A waveguide of width 3 with one bulge

x | 0 | 6 | 9 | 10 | 11 | 13 | 15 | 18
ceiling | 3 | 2 | 3 | 2 | 3 | 4 | 4 | 3
floor | 0 | 1 | 0 | 1 | 0 | −1 | −1 | 0

Two hard walls run straight between these heights, and level beyond them. Bound the eigenvalues λₙ of −∇² below the continuum.

Bounds are rounded outwards (lower ones down, upper ones up), and all levels with the potential V are rounded down. Gaps and percentages come from the printed numbers.

The continuum's edge is π²/9 = 1.096623. A cross-section of width w costs at least V = π²/w², so the lowest level of −f″ + Vf is a lower bound. Trial states f(x) times the local transverse ground state instead see W = V + (π²(a² + ab + b²)/3 + (a − b)²/4)/w², where a and b are the floor's and ceiling's slopes. So every level of −f″ + Wf is an upper bound (Born–Huang).

x | w | a, b | Ww²
0 to 6 | 3 to 1 | 1/6, −1/6 | 109π²/108 + 1/36 = 9.989
6 to 9 | 1 to 3 | −1/3, 1/3 | 28π²/27 + 1/9 = 10.35
9 to 10 | 3 to 1 | 1, −1 | 4π²/3 + 1 = 14.16
10 to 11 | 1 to 3 | −1, 1 | 4π²/3 + 1 = 14.16
11 to 13 | 3 to 5 | −1/2, 1/2 | 13π²/12 + 1/4 = 10.94
13 to 15 | 5 | 0, 0 | π² = 9.870
15 to 18 | 5 to 3 | 1/3, −1/3 | 28π²/27 + 1/9 = 10.35

At the energy edge − κ², the solution that decays on the left starts with f′/f = κ. By Sturm, a level lies lower exactly if f has a node or ends with f′/f < −κ. In unit steps, integrate with each step's least V at κ = 0.75, and with its largest W at κ = 0.63. The integration carries unrounded values.

to x | w there | least V | f′/f | largest W | f′/f
1 | 8/3 | 1.097 | 0.750 | 1.405 | 0.796
2 | 7/3 | 1.388 | 0.894 | 1.835 | 1.029
3 | 2 | 1.813 | 1.104 | 2.497 | 1.317
4 | 5/3 | 2.467 | 1.371 | 3.596 | 1.687
5 | 4/3 | 3.553 | 1.725 | 5.619 | 2.211
6 | 1 | 5.552 | 2.233 | 9.989 | 3.046
7 | 5/3 | 3.553 | 1.751 | 10.346 | 3.106
8 | 7/3 | 1.813 | 1.183 | 3.725 | 1.770
9 | 3 | 1.097 | 0.829 | 1.900 | 1.155
10 | 1 | 1.097 | 0.767 | 14.159 | 3.666
11 | 3 | 1.097 | 0.754 | 14.159 | 3.669
12 | 4 | 0.617 | 0.481 | 1.216 | 0.992
13 | 5 | 0.395 | 0.223 | 0.684 | 0.489
14 | 5 | 0.395 | 0.062 | 0.395 | 0.096
15 | 5 | 0.395 | −0.079 | 0.395 | −0.221
16 | 13/3 | 0.395 | −0.246 | 0.551 | −0.491
17 | 11/3 | 0.526 | −0.337 | 0.770 | −0.814
18 | 3 | 0.734 | −0.219 | 1.150 | −1.452

The first ends above −0.75 with no node, so no level is below 0.5341. The second ends below −0.63, so λ₁ ≤ 0.6998. These and finer steps give these levels, where with V only the first is a bound:

step | levels with V | with W
1 | 0.5497, 0.9204 | 0.6929
1/4 | 0.5875, 1.0194 | 0.6363, 1.09359
1/32 | 0.5994, 1.0433 | 0.6233, 1.0795

Cutting off a lead 1.5 widths down with a Robin wall of coefficient κ leaves a tail that costs at least its threshold minus κ². So λₙ is at least the smaller of that and the cut region's n-th level, which finite elements bound by Lehmann–Goerisch. The same functions, with tails that decay at the rate κ, give upper bounds. Binding is the edge minus the upper bound.

n | κ | lower | upper | binding/edge | gap/binding
1 | 0.6911 | 0.618827 | 0.618828 | 43.6% | 0.00021%
2 | 0.1539 | 1.07292 | 1.07293 | 2.16% | 0.042%

Neumann cuts at x = 0 and 18 leave level 3 at or above 1.597, so exactly two levels lie below the edge. Of the binding energies of the first two, in steps of 1/32, V gives 104% and 225%, and W gives 99% and 72%.